A sum of squares for a Heisenberg magnet on the complete bipartite graph of 2 + 4 sites

Site i has spin sᵢ and spin vector Sᵢ (ħ = 1). Enclose the lowest eigenvalue E₀ of
  (a) H = 5S₁·S₃ + 5S₁·S₄ + 4S₁·S₅ + 4S₁·S₆ + S₂·S₃ + S₂·S₄ + 5S₂·S₅ + 5S₂·S₆, with all spins 1/2
  (b) H = S₁·S₃ + 2S₁·S₄ + S₁·S₅ + 2S₁·S₆ + S₂·S₃ + 2S₂·S₄ + S₂·S₅ + 2S₂·S₆, with all spins 1/2

Bounds are rounded outwards (lower ones down, upper ones up). Percentages come from the rounded numbers as printed.

(a) The aim is to write the energy as a constant plus squares A†A, whose means cannot be negative. Write [i j] for 4Sᵢ·Sⱼ. For spins ½, [i j]² = 3 − 2[i j] and [i j][j k] + [j k][i j] = 2[i k]. H is unchanged by the site permutations (3 4) and (5 6). Average the ground state over the group that these generate, and write ≃ between operators that then have equal means. Let K = 4H ≃ 10[1 3] + 8[1 5] + 2[2 3] + 10[2 5], and take
  A₁ = 5 − [1 2] + [2 5] + [2 6]
    A₁² = 34 − 12[1 2] + 8[2 5] + 8[2 6] − 2[1 5] − 2[1 6] + 2[5 6] ≃ 34 − 12[1 2] + 16[2 5] − 4[1 5] + 2[5 6]
  A₂ = 3 − [2 4] − 4[4 6]
    A₂² = 60 − 8[2 4] − 56[4 6] + 8[2 6] ≃ 60 − 8[2 3] − 56[3 5] + 8[2 5]
  A₃ = 9 + 2[1 2] + 2[1 3] + 2[1 4] + 2[1 5] + 2[1 6]
    A₃² = 141 + 28[1 2] + 28[1 3] + 28[1 4] + 28[1 5] + 28[1 6] + 8[2 3] + 8[2 4] + 8[2 5] + 8[2 6] + 8[3 4] + 8[3 5] + 8[3 6] + 8[4 5] + 8[4 6] + 8[5 6] ≃ 141 + 28[1 2] + 56[1 3] + 56[1 5] + 16[2 3] + 16[2 5] + 8[3 4] + 32[3 5] + 8[5 6]
Let W = 16A₁² + 4A₂² + 7A₃², and compare it with the energy term by term:
operator | coefficient in W | in 40K
[1 3] | 7·56 = 392 | 400
[1 5] | 16·(−4) + 7·56 = 328 | 320
[2 3] | 4·(−8) + 7·16 = 80 | 80
[2 5] | 16·16 + 4·8 + 7·16 = 400 | 400
[1 2] | 16·(−12) + 7·28 = 4 | 0
[5 6] | 16·2 + 7·8 = 88 | 0
[3 5] | 4·(−56) + 7·32 = 0 | 0
[3 4] | 7·8 = 56 | 0
1 | 16·34 + 4·60 + 7·141 = 1771 | 0
So 40K ≃ W − 1771 + 8[1 3] − 8[1 5] − 4[1 2] − 88[5 6] − 56[3 4]. As ⟨W⟩ ≥ 0 and each bracket is −3 or 1, 4E₀ ≥ (−1771 − 24 − 8 − 4 − 88 − 56)/40 = −48.775.

For an upper bound, take the state with
  S₃ + S₄ + S₅ + S₆ (spin 2) and S₁ + S₂ (spin 1) coupled to spin 1 up, with scalar product −3 and ⟨S₁ᶻ⟩ = ⟨S₂ᶻ⟩ = −1/4, ⟨S₃ᶻ⟩ = ⟨S₄ᶻ⟩ = ⟨S₅ᶻ⟩ = ⟨S₆ᶻ⟩ = 3/8
In a group of sites at its largest spin p, Sᵢ acts as sᵢ/p times the group's spin, and an inner bond gives sᵢsⱼ. The moments follow from a rule: if spins p and q are coupled to total spin S with Sᶻ = S, the first has the mean z component [S(S+1) + p(p+1) − q(q+1)]/(2S + 2). This gives ⟨H⟩ = 5·(−3/8) + 5·(−3/8) + 4·(−3/8) + 4·(−3/8) − 3/8 − 3/8 + 5·(−3/8) + 5·(−3/8) = −45/4 = −11.25.

Hence −12.1938 ≤ E₀ ≤ −11.25, a gap of 8.4% of the trial energy's depth below the spectrum's mean (at 0). Numerically (uncertified) E₀ ≈ −11.8629, so the upper bound has 65% of the slack.

(b) H is unchanged by the site permutations (1 2), (3 5) and (4 6). Average the ground state over the group that these generate, and write ≃ between operators that then have equal means. Let K = 4H ≃ 4[1 3] + 8[1 4], and take
  A₁ = 5 + [1 4] + [2 4] − 2[3 4]
    A₁² = 43 + 8[1 4] + 8[2 4] − 28[3 4] + 2[1 2] − 4[1 3] − 4[2 3] ≃ 43 + 16[1 4] − 28[3 4] + 2[1 2] − 8[1 3]
  A₂ = 9 + [2 3] + 2[2 4] + [2 5] + 2[2 6]
    A₂² = 111 + 16[2 3] + 28[2 4] + 16[2 5] + 28[2 6] + 4[3 4] + 2[3 5] + 4[3 6] + 4[4 5] + 8[4 6] + 4[5 6] ≃ 111 + 32[1 3] + 56[1 4] + 16[3 4] + 2[3 5] + 8[4 6]
Let W = A₁² + 4A₂²:
operator | in W | in 30K
[1 3] | −8 + 4·32 = 120 | 120
[1 4] | 16 + 4·56 = 240 | 240
[3 4] | −28 + 4·16 = 36 | 0
[1 2] | 2 | 0
[3 5] | 4·2 = 8 | 0
[4 6] | 4·8 = 32 | 0
1 | 43 + 4·111 = 487 | 0
So 30K ≃ W − 487 − 36[3 4] − 2[1 2] − 8[3 5] − 32[4 6]. Thus 4E₀ ≥ (−487 − 36 − 2 − 8 − 32)/30 = −113/6 ≥ −18.8334.

For an upper bound, take the state with
  S₃ + S₄ + S₅ + S₆ (spin 2) and S₁ + S₂ (spin 1) coupled to spin 1 up, with scalar product −3 and ⟨S₁ᶻ⟩ = ⟨S₂ᶻ⟩ = −1/4, ⟨S₃ᶻ⟩ = ⟨S₄ᶻ⟩ = ⟨S₅ᶻ⟩ = ⟨S₆ᶻ⟩ = 3/8
This gives ⟨H⟩ = −3/8 + 2·(−3/8) − 3/8 + 2·(−3/8) − 3/8 + 2·(−3/8) − 3/8 + 2·(−3/8) = −9/2 = −4.5.

Hence −4.7084 ≤ E₀ ≤ −4.5, a gap of 4.6% of the trial energy's depth below the spectrum's mean (at 0). Numerically E₀ ≈ −4.6458, so the upper bound has 70% of the slack.